Nucleation of superconductivity in a film in a uniform magnetic field

The linearized Ginzburg–Landau operator H = −∂²/∂x² + (−i∂/∂y − A(x))² acts in the continuum strip, with ∂ψ/∂x = 0.25ψ at x = 0 and ∂ψ/∂x = −0.25ψ at x = 2. The field B = A′ is 1 for 0 < x < 2, and A(0) = 0. Enclose E, the bottom of the spectrum.

Bounds are rounded outwards (lower ones down, upper ones up), and the least values of G and the parabolas' minima are rounded down. Gaps come from the printed numbers.

Here A = x. For ψ = e^(iky)f(x), the potential for f is (A − k)², with lowest level E(k).

From above, take f = 21 + 8x − 4x² on 0 < x < 2.
x | ∫f² | ∫f′² | ∫Af² | ∫A²f²
0 to 2 | 16846/15 | 128/3 | 16846/15 | 153752/105
The best k is ⟨A⟩ ≈ 1.0000, with energy 0.0380 + 1.3038 − 1.0000 + 0.1963 (the last from the boundary), so E ≤ 0.539.

At k = 1, for any continuous F, expanding ∫(f′ + Ff)² ≥ 0 bounds E(k) by the least of G = F′ − F² + (A − 1)².
x | F | G | least
0 to 0.25 | −0.25 − 0.08x | 0.8575 − 2.04x + 0.9936x² | 0.409
0.25 to 0.5 | −0.32 + 0.2x | 1.0976 − 1.872x + 0.96x² | 0.401
0.5 to 0.75 | −0.4 + 0.36x | 1.2 − 1.712x + 0.8704x² | 0.405
0.75 to 1 | −0.46 + 0.44x | 1.2284 − 1.5952x + 0.8064x² | 0.439
1 to 1.25 | −0.46 + 0.44x | 1.2284 − 1.5952x + 0.8064x² | 0.439
1.25 to 1.5 | −0.36 + 0.36x | 1.2304 − 1.7408x + 0.8704x² | 0.414
1.5 to 1.75 | −0.12 + 0.2x | 1.1856 − 1.952x + 0.96x² | 0.417
1.75 to 2 | 0.37 − 0.08x | 0.7831 − 1.9408x + 0.9936x² | 0.429
The boundary terms have the right sign, as F(0) = −0.25 ≥ −0.25 and F(2) = 0.21 ≤ 0.25, so E(1) ≥ 0.401, against an uncertified estimate of 0.535.

A ranges from 0 to 2, and beyond those k the potential only rises. In between, E(k) − k² is a minimum of functions linear in k, so it's concave and lies above its chords. Fine step potentials bound E(k) at each node:
k | E(k) ≥ | parabola below E back to the last node (rounded) | its minimum
0 | 1.168 | – | –
0.8 | 0.559 | k² − 1.5613k + 1.1680 | 0.558 at 0.78
1 | 0.535 | k² − 1.9200k + 1.4550 | 0.533 at 0.96
1.2 | 0.559 | k² − 2.0800k + 1.6150 | 0.533 at 1.04
2 | 1.168 | k² − 2.4388k + 2.0455 | 0.558 at 1.22
The weakest stretch, 0.8 to 1, gives E ≥ 0.533.

Finite elements at k = 1 give E ≤ 0.535357. Adding nodes where the bound is weakest, with each E(k) bounded to five places:
nodes | weakest k | lower | gap/max abs(B) | seconds
2 | 1.00 | 0.16 | 0.38 | 0.05
4 | 1.18 | 0.501 | 0.034 | 0.07
7 | 0.99 | 0.53522 | 1.4e-4 | 0.1
9 | 1.00 | 0.535286 | 7.1e-5 | 0.2
With 9 nodes, the parabolas stay above the unrounded upper bound outside [0.96, 1.04], so any minimizing k lies there.

At k = 1, ⟨x⟩ ≈ 1.00, ⟨(A − k)²⟩ ≈ 0.297 and E″ ≈ 1.2 (uncertified). The commutator bound H ≥ B ≥ 1 is false here, as it omits a boundary term.